An electron in a layer with image forces and a magnetic field: local-energy bounds

In effective atomic units, H = −½ d²/dz² − 0.25/z + 2(z − 0.5)² acts in the 1D continuum region 0 < z < 2, with ψ = 0 on both walls. The 1/z term is the attraction to an image charge. A magnetic field B = 2 lies in the plane of the walls, and the momentum along them centres its parabola at z = 0.5. Bound E, the second level, from both sides.

Bounds, including intermediate ones, are rounded outwards (lower ones down, upper ones up). Gaps and shortfalls come from the printed numbers.

The terms 0.5 − 2z + 2z² are at least 0. Removing the wall at z = 2 lowers every level, to the Coulomb level n = 2, so E ≥ −0.25²/(2·2²) ≥ −0.007813. A share 0.08 of the kinetic energy holds −0.25/z above its level n = 1, −0.03125/0.08. The other 0.92 sees the empty cavity, whose second level exceeds 4.934, so E ≥ 0.92·4.934 − 0.03125/0.08 ≥ 4.148. The tangent 0.25/z ≤ (3/32)/z² + 1/6 turns the empty cavity's Bessel order 1/2 into 1/4. That function's second positive zero exceeds 5.906, so E ≥ 5.906²/8 − 1/6 ≥ 4.193.

Put z = 2x and write ψ = f(x). On 0 < x < 1,
  Hf = [−x f″ − (1 − 4x + 32x² − 64x³)f]/(8x).
The boundary conditions are f(0) = 0 and f(1) = 0. Any such f with one simple node and a bounded local energy e = Hf/f is the second eigenfunction of H − e, with eigenvalue 0, so E lies between the extremes of e. The node is put at x = 4/9. For e to stay finite, f needs f″(0) = −f′(0), f″(1) = 0 and f″(4/9) = 0.

The simplest choice is f = 17088x − 8544x² − 200944x³ + 420091x⁴ − 301239x⁵ + 73548x⁶ = x(1 − x)(4 − 9x)(4272 + 11748x − 21667x² + 8172x³). Then e = (320640 − 313205x − 197368x² + 1477904x³ − 1648192x⁴ + 523008x⁵)/(34176 + 93984x − 173336x² + 65376x³), which is least near x = 0.44 and greatest at x = 0, so 4.57 ≤ E ≤ 835/89.

Degree 7 allows:
  f = x(1 − x)(4 − 9x)(48 + 132x − 155x² − 108x³ + 108x⁴) = 192x − 96x² − 1904x³ + 2771x⁴ + 441x⁵ − 2376x⁶ + 972x⁷,
  f′ = 192 − 192x − 5712x² + 11084x³ + 2205x⁴ − 14256x⁵ + 6804x⁶,
  f″ = −192 − 11424x + 33252x² + 8820x³ − 71280x⁴ + 40824x⁵,
  8x·Hf = 12288x² − 37876x³ − 3847x⁴ + 136707x⁵ − 247212x⁶ + 152756x⁷ + 108144x⁸ − 183168x⁹ + 62208x¹⁰,
  e = (3072 + 515x − 6200x² + 12868x³ − 6032x⁴ − 10368x⁵ + 6912x⁶)/(384 + 1056x − 1240x² − 864x³ + 864x⁴).
Expand both polynomials in x^j(1 − x)^(6 − j):
j | numerator | denominator | ratio
0 | 3072 | 384 | 8.00
1 | 18947 | 3360 | 5.64
2 | 42455 | 9800 | 4.33
3 | 54658 | 12416 | 4.40
4 | 46602 | 7152 | 6.52
5 | 12379 | 1760 | 7.03
6 | 767 | 200 | 3.84
The denominators are positive, so f has no other zero and e is a weighted mean of the ratios. Rows 6 and 0, rounded outwards, prove 3.83 ≤ E ≤ 8.00.

Degree 12 does better:
  f = x(1 − x)(4 − 9x)(224 + 616x − 14x² − 1479x³ − 845x⁴ + 737x⁵ + 6235x⁶ − 9665x⁷ + 5405x⁸ − 1089x⁹) = 896x − 448x² − 6048x³ − 190x⁴ + 15721x⁵ + 622x⁶ + 7754x⁷ − 113082x⁸ + 203380x⁹ − 161606x¹⁰ + 62802x¹¹ − 9801x¹²,
  f′ = 896 − 896x − 18144x² − 760x³ + 78605x⁴ + 3732x⁵ + 54278x⁶ − 904656x⁷ + 1830420x⁸ − 1616060x⁹ + 690822x¹⁰ − 117612x¹¹,
  f″ = −896 − 36288x − 2280x² + 314420x³ + 18660x⁴ + 325668x⁵ − 6332592x⁶ + 14643360x⁷ − 14544540x⁸ + 6908220x⁹ − 1293732x¹⁰,
  8x·Hf = 40320x² − 22136x³ − 266742x⁴ + 129723x⁵ − 644398x⁶ + 5812094x⁷ − 13513022x⁸ + 13680512x⁹ − 1818214x¹⁰ − 13160902x¹¹ + 18448721x¹² − 12391652x¹³ + 4332960x¹⁴ − 627264x¹⁵,
  e = (10080 + 27226x − 881x² − 31691x³ − 262113x⁴ + 672461x⁵ − 603003x⁶ − 52669x⁷ + 731029x⁸ − 795876x⁹ + 380768x¹⁰ − 69696x¹¹)/(1792 + 4928x − 112x² − 11832x³ − 6760x⁴ + 5896x⁵ + 49880x⁶ − 77320x⁷ + 43240x⁸ − 8712x⁹).
Expand both polynomials in x^j(1 − x)^(11 − j):
j | numerator | denominator | ratio
0 | 10080 | 1792 | 5.6250
1 | 138106 | 24640 | 5.6050
2 | 825779 | 147728 | 5.5899
3 | 2848750 | 504600 | 5.6456
4 | 6046163 | 1077272 | 5.6125
5 | 8250738 | 1480656 | 5.5724
6 | 7559600 | 1336352 | 5.6569
7 | 4559760 | 807808 | 5.6446
8 | 1847208 | 329120 | 5.6126
9 | 494215 | 87360 | 5.6572
10 | 78070 | 13800 | 5.6572
11 | 5635 | 1000 | 5.6350
Rows 5 and 10, rounded outwards, prove 5.5723 ≤ E ≤ 5.6573. Subdivision sharpens that to 5.6098 ≤ E ≤ 5.6469, with e least near x = 0.12.

The next level is Δ ≈ 6.19 higher. Polynomials that share a numerical solution's node, near x = 0.4439, are fitted to flatten e about its energy. Checked exactly, they give:
degree | lower | upper | gap/Δ | seconds
8 | 5.34 | 5.82 | 0.078 | 0.01
10 | 5.601 | 5.649 | 0.0078 | 0.02
12 | 5.6247 | 5.6266 | 3.1e-4 | 0.03
14 | 5.625690 | 5.625768 | 1.3e-5 | 0.05
17 | 5.6257278 | 5.6257305 | 4.4e-7 | 0.07

At E ≈ 5.6257 the eigenfunction's series begins x − 0.5x² − 6.75x³ − 0.396x⁴ + 17.9x⁵, and f/896 begins x − 0.5x² − 6.75x³ − 0.212x⁴ + 17.5x⁵. The printed f of degree 12 has ⟨z⟩ ≈ 1.020, against 1.020 for the eigenfunction (both uncertified). Its bounds are 0.0060 Δ apart, while its mean energy is only 1.1e-8 Δ below E (from unrounded values). With the node held at 4/9, the fit of degree 17 gives only 5.607 ≤ E ≤ 5.639, a gap of 0.0052 Δ. The comparison bounds fall short of the best upper bound by 0.91 Δ (free atom), 0.24 Δ (shared kinetic energy) and 0.23 Δ (inverse-square tangent).

Local-energy bounds on the same level with ∂ψ/∂z = −σψ at z = 2:
σ | lower | upper
0 | 4.1033 | 4.1034
0.5 | 4.3430 | 4.3431
5 | 5.1453 | 5.1454
∞ (ψ = 0) | 5.6257 | 5.6258